3-state Potts model on the Shastry–Sutherland lattice, with J₁, J₂, J₄ and J₅

The infinite Shastry–Sutherland lattice has sites (1,−2), (−2,−1), (2,1), (−1,2), repeated with periods (6,0) and (0,6), with metric R² = x² + y². Each site has one of 3 colours s, and H = Σ J δ(sᵢ, sⱼ), counting each pair once, with couplings labelled by symmetry class.

class | R² | example | pairs per site
1 | 8 | (4,−1) to (2,1) | 1/2
2 | 10 | (2,1) to (−1,2) | 2
4 | 32 | (1,−2) to (5,2) | 1/2
5 | 34 | (1,−2) to (−4,1) | 2

Bound the ground-state energy per site, E₀, for (J₁, J₂, J₄, J₅) = (5, −1, 1, −2), (6, 1, 3, −3), (−10, 7, −2, −4), (2, 1, 1, 1), (8, −1, −6, 7) and (5, −3, −1, 1).

With spatial averages P = ⟨δ(sᵢ, sⱼ)⟩, the energy per site is E = (1/2)J₁P₁ + 2J₂P₂ + (1/2)J₄P₄ + 2J₅P₅. An inequality that holds in every state of a small cluster can be averaged over all the cluster's symmetry images. That makes it a linear constraint on these moments in any configuration, periodic or not. Below, a, b, c, … are the values on a cluster's sites, in order, and brackets give the classes of their pairs. Each step adds a constraint that the last optimum violates, and minimizes E again. The steps were picked from a wider search, with the final certificate known.

For (5, −1, 1, −2), E = (5/2)P₁ − 2P₂ + (1/2)P₄ − 4P₅. Term by term, E ≥ −6 at the moments (P₁, P₂, P₄, P₅) = (0, 1, 0, 1).
On the triangle a (4,−1), b (−1,2), c (1,4) [bc in class 1; ab, ac in 5], weights −1, 1, 1 give ⟨Σ N²⟩ = 3 + 2P₁ − 4P₅ ≥ 1, or L₁ = 1 + P₁ − 2P₅ ≥ 0. Here N is the total weight of the sites of one colour, and 3 integers with a given sum have the least Σ N² when as equal as possible. It was −1 at the last optimum; now linear programming gives E ≥ −4 at (0, 1, 0, 1/2).
On the triangle a (1,−2), b (2,1), c (5,2) [ab, bc in 2; ac in 4], weights 1, −1, 1 give ⟨Σ N²⟩ = 3 − 4P₂ + 2P₄ ≥ 1, or L₂ = 1 − 2P₂ + P₄ ≥ 0. It was −1; now E ≥ −7/2 at (0, 1, 1, 1/2).
On (2,1), (−1,2), (1,4) [bc in 1; ab, ac in 2], weights −1, 1, 1 give ⟨Σ N²⟩ = 3 + 2P₁ − 4P₂ ≥ 1, or L₃ = 1 + P₁ − 2P₂ ≥ 0. It was −1; now E ≥ −3 at (0, 1/2, 0, 1/2).
The certificate is E + 3 = 2L₁ + (1/2)L₂ + (1/2)L₃, in which no term is negative. From above, a search of periodic cells suggests colour 1 everywhere. Per cell 2 of 2, 8 of 8, 2 of 2 and 8 of 8 pairs are alike, and the moments are (1, 1, 1, 1), so E₀ = −3.
Relative to the ordering energy (a uniformly random configuration’s energy minus this one’s), −1 + 3 = 2, the gap went 150%, 50%, 25%, 0, and dropping one constraint reopens it to 100% (L₁), 25% (L₂) or 25% (L₃).

For (6, 1, 3, −3), E = 3P₁ + 2P₂ + (3/2)P₄ − 6P₅. With L₁ to L₃, E ≥ −3 at (0, 0, 0, 1/2).
On the rhombus a (1,−2), b (4,−1), c (2,1), d (5,2) [bc in 1; ab, ac, bd, cd in 2; ad in 4], unit weights give ⟨Σ N²⟩ = 4 + 2P₁ + 8P₂ + 2P₄ ≥ 4+1+1, or L₄ = −1 + P₁ + 4P₂ + P₄ ≥ 0. It was −1, but (1, 0, 0, 1) still reaches −3.
On a (4,−1), b (2,1), c (−1,2), d (1,4) [ab, cd in 1; bc, bd in 2; ac, ad in 5], weights −1, 1, 1, 1 give ⟨Σ N²⟩ = 4 + 4P₂ − 4P₅ ≥ 1+1, or L₅ = 1 + 2P₂ − 2P₅ ≥ 0. It was −1; now E ≥ −8/3 at (1/3, 1/6, 0, 2/3).
The certificate is E + 8/3 = (8/3)L₁ + (1/3)L₄ + (1/3)L₅ + (7/6)P₄. Take colour 1 where y ≡ 1, 4, 11, 16, 23, 26 mod 27; colour 2 for 2, 7, 14, 17, 19, 22; otherwise colour 3 (36-site cell). Per cell 6 of 18, 12 of 72, 0 of 18 and 48 of 72 pairs are alike, which matches the optimum, so E₀ = −8/3.
Relative to the ordering energy, 1/6 + 8/3 = 17/6, the gap went 12%, 12%, 0, and dropping one constraint reopens it to 82% (L₁), 12% (L₄) or 12% (L₅). For general couplings the multipliers are (J₁ − J₂ − J₅)/3 on L₁, (J₁ + 2J₂ + 2J₅)/6 on L₄, (J₂ − J₁ − 2J₅)/3 on L₅ and (3J₄ − J₁ − 2J₂ − 2J₅)/6 on P₄. Varying J₅ alone, the proof holds for −4 ≤ J₅ ≤ −5/2. Below −4 the structure is beaten by colour 1 where 3x + y ≡ 1, 5 mod 9; colour 2 for 2, 7; otherwise colour 3 (12-site cell), with moments (1/2, 1/4, 0, 3/4). Above −5/2 it is beaten by colour 1 where y ≡ 1, 8 mod 12; colour 2 for 2, 7; otherwise colour 3 (8-site cell), with moments (0, 1/4, 0, 1/2).

For (−10, 7, −2, −4), E = −5P₁ + 14P₂ − P₄ − 8P₅. With L₁ to L₅, E ≥ −10 at (1, 0, 1, 1/2).
On (4,−1), (2,1), (−1,2) [ab in 1; bc in 2; ac in 5], weights −1, 1, 1 give ⟨Σ N²⟩ = 3 − 2P₁ + 2P₂ − 2P₅ ≥ 1, or L₆ = 1 − P₁ + P₂ − P₅ ≥ 0. It was −1/2; now E ≥ −15/2 at (1/2, 0, 1, 1/2).
On a (1,−2), b (−2,−1), c (4,−1), d (2,1), e (−1,2), f (1,4), g (−2,5), with [ab] for δ(a, b), add these lines, whose means follow the arrows:
  −[ef] − 2[cd] → −3P₁
  4[be] + 3[de] + 2([ab] + [df]) + [ac] + [ad] → 13P₂
  −2[dg] → −2P₄
  −[cf] − 2([bf] + [ce]) → −5P₅
  [ae] − [bd] → 0, in a further class 3, with R² = 20
  2[bg] − ([af] + [bc]) → 0, in a further class 6, with R² = 36
Over 3⁷ states the least sum is −5, so L₇ = 5 − 3P₁ + 13P₂ − 2P₄ − 5P₅ ≥ 0. It was −1; now E ≥ −7 at (1/2, 0, 1/2, 1/2).
The certificate is E + 7 = L₅ + (7/2)L₆ + (1/2)L₇ + 2P₂. Take colour 1 where x − y ≡ 0, 1, 8 mod 9; colour 2 for 2, 3, 4; otherwise colour 3 (12-site cell). Per cell 3 of 6, 0 of 24, 3 of 6 and 12 of 24 pairs are alike, which matches the optimum, so E₀ = −7.
Relative to the ordering energy, 7, the gap went 43%, 7.1%, 0, and dropping one constraint reopens it to 3.1% (L₅), 23% (L₆) or 7.1% (L₇). As P₁ = 1/2 + (1/2)L₅ − L₆, any configuration within ε of E₀ has 1/2 − (2/7)ε ≤ P₁ ≤ 1/2 + (1/2)ε.

For (2, 1, 1, 1), E = P₁ + 2P₂ + (1/2)P₄ + 2P₅. With L₁ to L₇, E ≥ 1/2 at (0, 0, 1, 0).
On the sites of L₅, unit weights give ⟨Σ N²⟩ = 4 + 4P₁ + 4P₂ + 4P₅ ≥ 4+1+1, or L₈ = −1 + 2P₁ + 2P₂ + 2P₅ ≥ 0. It was −1; now E ≥ 2/3 at (1/3, 1/6, 0, 0).
The certificate is E − 2/3 = (1/3)L₄ + (1/3)L₈ + (1/6)P₄ + (4/3)P₅. Take colour 1 where y ≡ 1, 2, 8, 14, 16, 22 mod 27; colour 2 for 5, 7, 13, 19, 20, 26; otherwise colour 3 (36-site cell). Per cell 6 of 18, 12 of 72, 0 of 18 and 0 of 72 pairs are alike, which matches the optimum, so E₀ = 2/3.
Relative to the ordering energy, 11/6 − 2/3 = 7/6, the gap went 14%, 0, and dropping one constraint reopens it to 14% (L₄) or 14% (L₈). The simpler choice of colour 1 where x + y ≡ 2 mod 3; colour 2 for 1; otherwise colour 3 (4-site cell) has moments (1/2, 0, 1/2, 0), so the certificate's nonzero term is P₄ = 1/2, and it lies (1/6)·(1/2) = 1/12 above the lower bound.

For (8, −1, −6, 7), E = 4P₁ − 2P₂ − 3P₄ + 14P₅. With L₁ to L₈, E ≥ −4 at (0, 1/2, 1, 0).
On a (−1,−4), b (1,−2), c (4,−1), d (2,1), e (−1,2), f (5,2), g (1,4), k (7,4), add:
  6[eg] → 6P₁
  −([bc] + [cf]) − 2([de] + [dg]) → −6P₂
  −2[bf] → −2P₄
  4([ce] + [cg]) + 2([ac] + [ad] + [ck] + [dk]) → 16P₅
  2([ae] + [gk]) − 2([bg] + [ef]) → 0, in class 6
Over 3⁸ states the least sum is −4, so L₉ = 2 + 3P₁ − 3P₂ − P₄ + 8P₅ ≥ 0. It was −1/2; now E ≥ −7/2 at (1/12, 5/12, 1, 0).
On (1,−2), (−1,2), (5,2) [ab in 3; ac in 4; bc in 6], weights 1, 1, −1 give ⟨Σ N²⟩ = 3 − 2P₄ + 2P₃ − 2P₆ ≥ 1, or 1 − P₄ + P₃ − P₆ ≥ 0. On a (−2,−1), b (−4,1), c (2,1), d (1,4) [ab in 1; cd in 2; ac in 3; ad, bd in 5; bc in 6], weights 1, 1, −1, 1 give ⟨Σ N²⟩ = 4 + 2P₁ − 2P₂ + 4P₅ − 2P₃ − 2P₆ ≥ 1+1, or 1 + P₁ − P₂ + 2P₅ − P₃ − P₆ ≥ 0. On a (1,−2), b (−2,−1), c (−4,1), d (1,4) [bc in 1; ab in 2; ac, bd, cd in 5; ad in 6], unit weights give ⟨Σ N²⟩ = 4 + 2P₁ + 2P₂ + 6P₅ + 2P₆ ≥ 4+1+1, or −1 + P₁ + P₂ + 3P₅ + P₆ ≥ 0. Adding these three with weights 1, 1 and 2 cancels P₃ and P₆ and leaves L₁₀ = 3P₁ + P₂ − P₄ + 8P₅ ≥ 0. It was −1/3; now E ≥ −10/3 at (1/6, 1/2, 1, 0).
On a (2,−5), b (−1,−4), c (5,−4), d (7,−2), e (−2,−1), f (4,−1), g (2,1), k (8,1), l (−1,2), m (1,4), o (7,4), p (4,5), add:
  8[fg] → 8P₁
  2([cf] + [df] + [gl] + [gm]) − ([ab] + [be] + [ko] + [op]) − 2([ac] + [dk] + [el] + [mp]) → −4P₂
  −4([ae] + [kp]) → −8P₄
  4([bf] + [bg] + [fo] + [go]) + 2([ad] + [cg] + [ck] + [dg] + [em] + [fl] + [fm] + [lp]) → 32P₅
  2([bc] + [bl] + [do] + [mo]) − 2([ag] + [ef] + [fp] + [gk]) → 0, in class 6
  2([cl] + [dm]) − 2([ak] + [ep]) → 0, in a further class 9, with R² = 72
Over 3¹² states the least sum is −8, so L₁₁ = 2 + 2P₁ − P₂ − 2P₄ + 8P₅ ≥ 0. It was −1/6; now E ≥ −25/8 at (0, 1/2, 1, 1/16).
The certificate is E + 25/8 = (5/16)L₉ + (3/16)L₁₀ + (5/4)L₁₁. Take colour 1 at (4,−19), (4,−13), (10,−13), (2,−5), (8,−5), (1,−2), (−2,−1), (4,−1), (−16,1), (−10,1), (2,1), (8,1), (5,2), (−17,4), (−14,5), (−2,5), (4,5), (−16,7), (−10,7), (−13,8); colour 2 at (1,−14), (7,−14), (5,−10), (11,−10), (1,−8), (−2,−7), (4,−7), (5,−4), (−5,−2), (−4,1), (14,1), (20,1), (−19,2), (−1,2), (−5,4), (7,4), (−8,5), (−4,7), (−7,8), (−1,8), (−8,11), (1,16); otherwise colour 3, with periods (12,12), (24,−24) (64-site cell). Per cell 2 of 32, 60 of 128, 30 of 32 and 8 of 128 pairs are alike, and the moments are (1/16, 15/32, 15/16, 1/16), so −25/8 ≤ E₀ ≤ −21/8. The gap, (5/16)·(11/32) + (3/16)·(7/32) + (5/4)·(9/32) = 1/2, comes from L₉ = 11/32, L₁₀ = 7/32 and L₁₁ = 9/32. The search did not close it.
Relative to the ordering energy, 13/3 + 21/8 = 167/24, the gap went 20%, 13%, 10%, 7.2%, and dropping one constraint widens it to 8.0% (L₉), 7.8% (L₁₀) or 10% (L₁₁). The simpler choice of colour 1 at (−2,−7), (2,−5), (−2,−1), (10,−1), (−10,1), (2,1), (−2,5), (2,7); colour 2 at (1,−8), (4,−7), (5,−4), (−5,−2), (1,−2), (4,−1), (−4,1), (−1,2), (5,2), (−5,4), (−4,7), (−1,8); otherwise colour 3, with periods (12,12), (12,−12) (32-site cell) has moments (0, 3/8, 1, 1/8), so the certificate's nonzero terms are L₉ = 7/8, L₁₀ = 3/8 and L₁₁ = 5/8, and it lies (5/16)·(7/8) + (3/16)·(3/8) + (5/4)·(5/8) = 9/8 above the lower bound.

For (5, −3, −1, 1), E = (5/2)P₁ − 6P₂ − (1/2)P₄ + 2P₅. With L₁ to L₁₁, E ≥ −4 at (1, 1, 1, 0).
On the sites of L₆, weights 1, −1, 1 give ⟨Σ N²⟩ = 3 − 2P₁ − 2P₂ + 2P₅ ≥ 1, or L₁₂ = 1 − P₁ − P₂ + P₅ ≥ 0. It was −1; now E ≥ −11/3 at (1/3, 2/3, 1, 0).
On the sites of L₅, weights 1, −1, 1, 1 give ⟨Σ N²⟩ = 4 − 4P₂ + 4P₅ ≥ 1+1, or L₁₃ = 1 − 2P₂ + 2P₅ ≥ 0. It was −1/3; now E ≥ −38/11 at (1/11, 6/11, 1, 1/22).
On the sites of L₁₁, add:
  4([cd] + [lm]) → 8P₁
  −([ab] + [be] + [ko] + [op]) − 2([ac] + [cf] + [df] + [dk] + [el] + [gl] + [gm] + [mp]) → −20P₂
  −5([ae] + [kp]) → −10P₄
  4([ad] + [ck] + [em] + [lp]) + 2([bf] + [bg] + [cg] + [dg] + [fl] + [fm] + [fo] + [go]) → 32P₅
  2([bc] + [bl] + [do] + [mo]) − 2([ag] + [ef] + [fp] + [gk]) → 0, in class 6
  2([cl] + [dm]) − 2([ak] + [ep]) → 0, in class 9
Over 3¹² states the least sum is −18, so L₁₄ = 9 + 4P₁ − 10P₂ − 5P₄ + 16P₅ ≥ 0. It was −4/11; now E ≥ −24/7 at (1/7, 4/7, 1, 1/14).
On a cluster of 12 sites, optimized weights (not listed), checked on all 3¹² states, give L₁₅ = 15 + 6P₁ − 30P₂ − P₄ + 30P₅ ≥ 0. It was −1/7; now E ≥ −65/19 at (7/57, 32/57, 1, 4/57).
The certificate is E + 65/19 = (79/38)L₃ + (1/38)L₁₄ + (1/19)L₁₅ + (6/19)(1 − P₄). Take colour 1 at (1,−2), (2,1), (8,1), (5,2), (1,4), (−2,5), (4,5), (5,8); colour 2 at (−4,−5), (2,−5), (−1,−4), (−5,−2), (−8,−1), (−2,−1), (−1,2), (7,4); otherwise colour 3, with periods (12,12), (12,−12) (32-site cell). Per cell 4 of 16, 40 of 64, 16 of 16 and 8 of 64 pairs are alike, and the moments are (1/4, 5/8, 1, 1/8), so −65/19 ≤ E₀ ≤ −27/8. The gap, (1/38)·(3/4) + (1/19)·(1/2) = 7/152, comes from L₁₄ = 3/4 and L₁₅ = 1/2. The search did not close it.
Relative to the ordering energy, −2/3 + 27/8 = 65/24, the gap went 23%, 11%, 2.9%, 2.0%, 1.7%, and dropping one constraint widens it to 72% (L₃), 1.9% (L₁₄) or 2.0% (L₁₅). The simpler choice of colour 1 where 3x + y ≡ 1, 3 mod 8; otherwise colour 2 (16-site cell) has moments (1/2, 3/4, 1, 1/4), so the certificate's nonzero terms are L₁₄ = 5/2 and L₁₅ = 2, and it lies (1/38)·(5/2) + (1/19)·2 = 13/76 above the lower bound.

The searches whose results were kept took 1 s.